Contact forces on a line: energy bounds for AAB, AAC and AABC with masses 1 : 2 : 2

Particles on a continuous line, at zero total momentum, have H = Σpᵢ²/2mᵢ − Σgᵢⱼ δ(xᵢ − xⱼ), with ħ = 1, masses m_A = 1, m_B = 2 and m_C = 2, and couplings g_AA = −1, g_AB = 2, g_AC = 2 and g_BC = −1. Like particles are bosons. Bound the bottom E of the spectrum of AAB, AAC and AABC, and test its stability.

Bounds given as decimals are rounded outwards (lower ones down, upper ones up), and decimal values of ε down. Percentages come from the printed numbers.

Pairs. If the kinetic energy is shared out as Σaᵢⱼpᵢⱼ², with pᵢⱼ conjugate to xᵢ − xⱼ, each attractive pair contributes at least −g²/4a. With μ the reduced mass, the naive a = 1/[2μ(N − 1)], for N particles, drops the pairs' overall motion, and Hall and Post's a = (mᵢ + mⱼ)/(2μΣm) does not. Their optimized version also mixes spectators' momenta into each pᵢⱼ (particles are numbered alphabetically). Percentages are gaps to the best upper bound, relative to its size.
For AAB, the attractive pairs AB get a = 3/8 and E ≥ 2 × (−8/3) = −16/3 (156%), or a = 9/16 and E ≥ 2 × (−16/9) = −32/9 (71%). With p₁₃ = (p₁ − p₃)/2 − (21/64)p₂, the shares can be a = 0.7281, rounded down, and E ≥ −2.747 (32%).
For AAC, the attractive pairs AC get a = 3/8 and E ≥ 2 × (−8/3) = −16/3 (156%), or a = 9/16 and E ≥ 2 × (−16/9) = −32/9 (71%). With p₁₃ = (p₁ − p₃)/2 − (21/64)p₂, the shares can be a = 0.7281, rounded down, and E ≥ −2.747 (32%).
For AABC, the attractive pairs AB and AC get a = (1/4, 1/4) and E ≥ 2 × (−4) + 2 × (−4) = −16 (245%), or a = (3/8, 3/8) and E ≥ 2 × (−8/3) + 2 × (−8/3) = −32/3 (130%). With p₁₃ = (p₁ − p₃)/2 − (51/280)p₂ − (1/56)p₄ and p₁₄ = (p₁ − p₄)/2 − (51/280)p₂ − (1/56)p₃, the shares can be a = (0.53692, 0.53692), rounded down, and E ≥ −7.450 (61%).

Orderings. Cut space into the orderings of the particles, and split each contact's g into shares y and y′ for the two orderings that meet there. In one ordering, give the particles numbers u that step up by y from left to right. Completing the squares |∂ᵢΨ + 2mᵢuᵢΨ|², with Σmu shifted to 0, absorbs those shares and leaves the energy ε = −2[Σmu² − (Σmu)²/Σm], so E ≥ min ε. One choice is y = g/2. Another is Barta's, 2mᵢuᵢ = −∂ᵢ ln ψ for ψ = exp(−Σκᵢⱼ|xᵢ − xⱼ|) with κ = μg, and then ε is ψ's local energy. Mirror images are counted together.
For AAB, κ = −1/2 (AA) and 4/3 (AB).
ordering | ε for y = g/2 | 2mu from ψ | its ε
AAB | −11/8 | −5/6, −11/6, 8/3 | −137/36
ABA | −4 | −5/6, 0, 5/6 | −25/36
Halving is limited by ABA, where u = (0, 1, 2) and E ≥ −2[6 − 4²/4] = −4 (92%). Barta's choice is limited by AAB, and gives E ≥ −137/36 (83%).
For AAC, κ = −1/2 (AA) and 4/3 (AC).
ordering | ε for y = g/2 | 2mu from ψ | its ε
AAC | −11/8 | −5/6, −11/6, 8/3 | −137/36
ACA | −4 | −5/6, 0, 5/6 | −25/36
Halving is limited by ACA, where u = (0, 1, 2) and E ≥ −2[6 − 4²/4] = −4 (92%). Barta's choice is limited by AAC, and gives E ≥ −137/36 (83%).
For AABC, κ = −1/2 (AA), 4/3 (AB), 4/3 (AC) and −1 (BC).
ordering | ε for y = g/2 | 2mu from ψ | its ε
AABC | −17/12 | −13/6, −19/6, 11/3, 5/3 | −137/12
AACB | −17/12 | −13/6, −19/6, 11/3, 5/3 | −137/12
ABAC | −44/3 | −13/6, 1, −1/2, 5/3 | −41/12
ABCA | −11/4 | −13/6, 1, −1, 13/6 | −187/36
ACAB | −44/3 | −13/6, 1, −1/2, 5/3 | −41/12
BAAC | −19/4 | −5/3, 1/2, −1/2, 5/3 | −59/36
Halving is limited by ABAC, where u = (0, 1, 2, 3) and E ≥ −2[24 − 10²/6] = −44/3 (216%). Barta's choice is limited by AABC, and gives E ≥ −137/12 (146%).

Best shares. Maximizing min ε, with y + y′ ≥ g at each contact, is a convex problem, whose solution is rounded here. The last column compares its multipliers with the orderings' probabilities in the best one-term trial state, each rounded so that they add up to 1. For AAB:
ordering | y | ε | probability
AAB | −0.5, 1.25 | −2.250 | 0.600 / 0.478
ABA | 0.75, 0.75 | −2.250 | 0.400 / 0.522
So E ≥ −2.250 (8.0%, 0.06 s).
For AAC:
ordering | y | ε | probability
AAC | −0.5, 1.25 | −2.250 | 0.600 / 0.478
ACA | 0.75, 0.75 | −2.250 | 0.400 / 0.522
So E ≥ −2.250 (8.0%, 0.01 s).
For AABC:
ordering | y | ε | probability
AABC | −0.5, 1.77, −0.5 | −5.052 | 0.152 / 0.089
AACB | −0.5, 1.77, −0.5 | −5.052 | 0.152 / 0.089
ABAC | 0.98, 0.23, 0.69 | −5.017 | 0.168 / 0.205
ABCA | 1.31, −0.5, 1.31 | −4.995 | 0.234 / 0.225
ACAB | 0.98, 0.23, 0.69 | −5.017 | 0.168 / 0.205
BAAC | 1.02, −0.5, 1.02 | −4.994 | 0.126 / 0.187
So E ≥ −5.052, and with six decimals in y, E ≥ −5.019 (8.2%, 0.03 s).

Upper bounds. The state exp(−Σ c × gap between neighbours) is continuous if each rate c depends only on the two groups that the gap separates, and an ordering then has weight Π1/c, as does its mirror image.
For AAB, ψ has c = 5/6 (A|AB) and 8/3 (B|AA), and the weighted mean of its ε gives E ≤ −1.891. Rates (1.1, 2.4) give −2.051, and a sum of six such terms gives −2.084 (0.5 s).
For AAC, ψ has c = 5/6 (A|AC) and 8/3 (C|AA), and the weighted mean of its ε gives E ≤ −1.891. Rates (1.1, 2.4) give −2.051, and a sum of six such terms gives −2.084 (0.5 s).
For AABC, ψ has c = 13/6 (A|ABC), 5/3 (B|AAC), 5/3 (C|AAB), 16/3 (AA|BC) and 7/6 (AB|AC), and the weighted mean of its ε gives E ≤ −3.983. Rates (2.1, 2.3, 2.3, 4.6, 2) give −4.497, and a sum of six such terms gives −4.638 (2.9 s).

Result. The same method bounds the fragments, whose energies are the break-up thresholds. For AAB, −2.250 ≤ E ≤ −2.084. The thresholds obey E(AB) ≥ −4/3 and E(AA) ≥ 0, so AAB is stable by at least 0.75. For AAC, −2.250 ≤ E ≤ −2.084. The thresholds obey E(AC) ≥ −4/3 and E(AA) ≥ 0, so AAC is stable by at least 0.75. For AABC, −5.019 ≤ E ≤ −4.638. The thresholds obey E(ABC) ≥ −2.690, E(AC) + E(AB) ≥ −2.667, E(AAB) ≥ −2.250 and E(AAC) ≥ −2.250, and the rest are no lower than the last, so AABC is stable by at least 1.9.